He₂³⁺ at a bond length of 4, lowest πg state: a short moment bootstrap, with its complete proof

An electron moves around two fixed nuclei on the z axis: A, of charge 2, at z = −2, and B, of charge 2, at z = 2. Its distances are a from A and b from B. E is the lowest level with angular momentum 1 about the z axis that is odd in z. In atomic units, without the constant Coulomb energy between A and B,
  H = −∇²/2 + V, with V = −2/a − 2/b.
A large variational calculation gives a computed E, which guides the searches but is not used in the proofs. The task is to bound E from both sides without a basis set, by a proof that can be checked by hand.

The configurations are |a − b| ≤ 4 ≤ a + b. Let c = (a² + b² − 16)/(2ab), the cosine of the angle between the directions to A and B. Also z = (a² − b²)/8. The lowest state is unique and has no nodes beyond those that its symmetry forces, so it is χ times a function of a and b that is symmetric in a and b, where χ = (x + iy)z. As ∇²χ = 0, ∇²(χf) = χΔf, where Δf = ∇²f + 2∇χ·∇f/χ. Then
  |∇a|² = 1, |∇b|² = 1, ∇a·∇b = c, Δa = 4/(az) + 6/a, Δb = 6/b − 4/(bz).

Let ψ be the lowest state, ⟨X⟩ the mean of X with weight |ψ|², and g = ∇ ln(ψ/χ). For any function f, ⟨f(H − E)⟩ = 0, which after integrating by parts reads
  ⟨f|g|²/2 + f(V − E) − Δf/4⟩ = 0.
For any vector field Y, integrating by parts gives
  ⟨Y·g + div Y/2⟩ = 0,
where div includes the weight |χ|², so that div(h∇v) = ∇h·∇v + hΔv. Here Y and ∇f must stay bounded near the charges, have no jumps, and grow at most like a power, so that no boundary term is left. The bootstrap keeps a few of these identities, forgets that they come from a wave function, and allows any probability distribution of the configuration and of g that satisfies them. The bound is the lowest energy of any allowed distribution. An identity that this distribution already satisfies can't improve it alone. One that it violates may not either, if other distributions tie with it. To prove a bound, add the identities with multipliers, so that f and Y become sums. Completing the square in g gives
  ⟨f(V − E) − Δf/4 + div Y/2 − |Y|²/(2f)⟩ ≤ 0, provided that f ≥ 0.
So if the function in these brackets is nowhere negative with E₀ in place of E, then (E − E₀)⟨f⟩ ≥ 0, and E ≥ E₀. “Proved” means that this was verified rigorously for all configurations by Bernstein subdivision. Proved bounds are rounded outwards, the window comes from the printed bounds, and its percentage is rounded up. Limits are for ε → 0⁺, and a vanishing probability can still add to a mean that is large there. The distributions are rounded, so they meet even the kept identities only to within about 3% of their terms.

Each round scans a list of 7 simple identities for single additions, taking each f with its matching Y. It also looks for groups, by adding all the identities up to some degree and, if they gain, dropping the least useful in turn. It sets aside additions that gain too little, are numerically doubtful, or would make more than 6 identities in all. Of the rest it keeps the one with the largest estimate of ln(old gap/new gap)/(n + 1), even if another has a better bound. Here n is the number of identities added, and the gap is to the computed E. Any other additions shown are picked afterwards, and only if their bounds are worse and don't nearly tie. The tests on the distributions also come afterwards, and play no part in the choice.

Start with (1) and (2):
  (1) f = 1: ⟨|g|²⟩/2 − 2⟨1/a⟩ − 2⟨1/b⟩ − E = 0.
  (2) Y = ∇a + ∇b: ⟨∇a·g⟩ + ⟨∇b·g⟩ + 2⟨1/(az)⟩ − 2⟨1/(bz)⟩ + 3⟨1/a⟩ + 3⟨1/b⟩ = 0.
With f = 1 and Y = ∇a + ∇b, E ≥ −2 is proved.
The allowed distribution with the lowest energy is about this one (computed), which no wave function has:
  probability 1 at a = 1/ε + 4, b = 1/ε (far away, on the axis, on the side of B), with g = −∇a − ∇b
  probability 2ε at a = 4 + ε, b = ε (at B), with g = −∇a − ∇b

Round 1. Some of the candidate identities, tested on this distribution with E = −2:
  (3) f = a + b: ⟨(a + b)|g|²⟩/2 − ⟨1/(az)⟩ + ⟨1/(bz)⟩ − 3⟨1/a⟩/2 − 3⟨1/b⟩/2 − 4 − 2⟨a/b⟩ − 2⟨b/a⟩ − E⟨a + b⟩ = 0.
    Here the left side tends to +∞.
  (4) Y = a∇b + b∇a: ⟨b∇a·g⟩ + ⟨a∇b·g⟩ − 2⟨a/(bz)⟩ + 2⟨b/(az)⟩ + 3⟨a/b⟩ + 3⟨b/a⟩ + ⟨c⟩ = 0.
    Here the left side tends to −∞.
  (5) f = ab: ⟨ab|g|²⟩/2 + ⟨a/(bz)⟩ − ⟨b/(az)⟩ − 3⟨a/b⟩/2 − 3⟨b/a⟩/2 − 2⟨a⟩ − 2⟨b⟩ − ⟨c⟩/2 − E⟨ab⟩ = 0.
    Here the left side tends to +∞.
  (6) Y = ab∇a + ab∇b: ⟨ab∇a·g⟩ + ⟨ab∇b·g⟩ − 2⟨a/z⟩ + 2⟨b/z⟩ + ⟨a(7 + c)⟩/2 + ⟨b(7 + c)⟩/2 = 0.
    Here the left side tends to −∞.
Adding identities to those kept so far would give (computed):
  (3) and (4): E ≥ −0.92
  (5) and (6): E ≥ −1.38
Keep (3) and (4). Leaving one of them out would give, for example (computed):
  (3) alone: E ≥ −1.34
With none left out, the optimum is near f = 1 + 0.941a + 0.941b and Y = (2.59 + 0.905b)∇a + (2.59 + 0.905a)∇b.
The search goes on, and adds identities in one more round. A short proof is then sought for each round in turn, from the last back, and this is the latest round that gives one. The best bound proved along the way, by Bernstein subdivision, is E ≥ −0.8964, with f = 1 + 0.015a + 0.015b and Y = (0.855 − 0.08a + 0.06b)∇a + (0.855 + 0.06a − 0.08b)∇b.

No short proof is found for E₀ = −0.924, so settle for E₀ = −0.93. Try larger and larger scales for the multipliers, rounding them to whole numbers one at a time and optimizing the rest again. The shortest proof found has f = 3 + 2a + 2b and Y = (6 + 2b)∇a + (6 + 2a)∇b. Then
  Δf = 8/(az) − 8/(bz) + 12/a + 12/b
  div Y = 24/(az) − 24/(bz) − 8a/(bz) + 36/a + 8b/(az) + 36/b + 12a/b + 12b/a + 4c
  |Y|² = (6 + 2b)² + (6 + 2a)² + 2c(6 + 2a)(6 + 2b)
  U = f(V − E₀) − Δf/4 + div Y/2 = 10/(az) − 10/(bz) − 4a/(bz) + 9/a + 4b/(az) + 9/b − 5.21 + 2a/b + 2b/a + 1.86a + 1.86b + 2c
No term of f is negative, so it remains to show that 2fU ≥ |Y|². Multiply by D = 50ab(a + b), which is positive:
  2DU = −8000 − 4800a − 4800b + 900a² + 1800ab + 900b² + 300a³ − 221a²b − 221ab² + 300b³ + 186a³b + 372a²b² + 186ab³
  D|Y|² = −28800a − 28800b − 9600a² − 19200ab − 9600b² + 1800a³ + 2200a²b + 2200ab² + 1800b³ + 600a⁴ + 2400a³b + 3600a²b² + 2400ab³ + 600b⁴ + 400a⁴b + 400a³b² + 400a²b³ + 400ab⁴
  N = D(2fU − |Y|²) = −24000 − 1600a − 1600b + 2700a² + 5400ab + 2700b² + 900a³ + 2537a²b + 2537ab² + 900b³ − 1684a³b − 3368a²b² − 1684ab³ − 28a⁴b + 716a³b² + 716a²b³ − 28ab⁴
Using the symmetry, put a = 2 + 2v + w/2 and b = 2 − 2v + w/2, with 0 ≤ v ≤ 1 and w ≥ 0. Then
  N = 4048 + 8508w + 15152v² + 115w² − 16884v²w + 1003.25w³ + 51200v⁴ − 11120v²w² + 439w⁴ + 12800v⁴w − 1488v²w³ + 43w⁵
Rounding each coefficient down gives N ≥ Q, where
  Q = 4040 + 8500w + 15100v² + 115w² − 16900v²w + 1000w³ + 51200v⁴ − 11200v²w² + 439w⁴ + 12800v⁴w − 1490v²w³ + 43w⁵
    Its terms come closest to cancelling near v² = 1, w = 3.4, so try simple squares, including some that are small there, and choose among them by linear programming:
    = 10(52 + 3w)(w² − 11v²)² + 3w³(7 − 2w)² + 10(1 − v²)(1172v² + 83w³) + 8450w(1 − v²)² + 4040 + 50w + 3380v² + 115w² + 23w³ + 240v²w² + 3w⁴ + 720v⁴w + w⁵
In the final forms, every term is a product of squares and of factors that are nonnegative in the allowed ranges, so N ≥ 0 everywhere, and E ≥ −0.93.

For an upper bound, try ψ = χP exp(−S), with S = α(a + b) and P a polynomial. With the parameters optimized (computed), a constant polynomial gives −0.8646.
For one more term in it, eight candidates are tried. The best, and a few of those that do clearly worse, would give:
  a + b: −0.8646
  (a − b)²: −0.8771
  (a − b)⁴: −0.8758
Keep (a − b)².

Take S = 5(a + b)/7 and P = 23 + (a − b)². By the variational principle E ≤ ⟨WP² + |∇P|²/2⟩/⟨P²⟩, where ⟨X⟩ is now the mean of X with weight |χ|² exp(−2S). Here
  W = V + ΔS/2 − |∇S|²/2 = 10/(7az) − 10/(7bz) + 1/(7a) + 1/(7b) − 25(1 + c)/49
  P² = 529 + 46a² − 92ab + 46b² + a⁴ − 4a³b + 6a²b² − 4ab³ + b⁴
  |∇P|²/2 = 4a² − 8ab + 4b² − 4a²c + 8abc − 4b²c
Put a = 2(λ + μ) and b = 2(λ − μ). The volume element times |χ|² is proportional to λ²μ²(1 − μ²)(λ² − 1)(λ² − μ²), with μ from −1 to 1 and λ from 1 to ∞. Every integrand is then a polynomial times exp(−kλ), and the integrals Aₙ of λⁿ exp(−kλ) obey Aₙ = A₀ + nAₙ₋₁/k.
With the exact means, ⟨P²⟩ ≈ 877.45 and ⟨WP² + |∇P|²/2⟩ ≈ −769.49, which proves E ≤ −0.8769.

Together, −0.93 ≤ E ≤ −0.8769, a window of 0.0531. The continuum for this symmetry starts at 0, so the state is bound, and the window is at most 6.1% of its binding energy.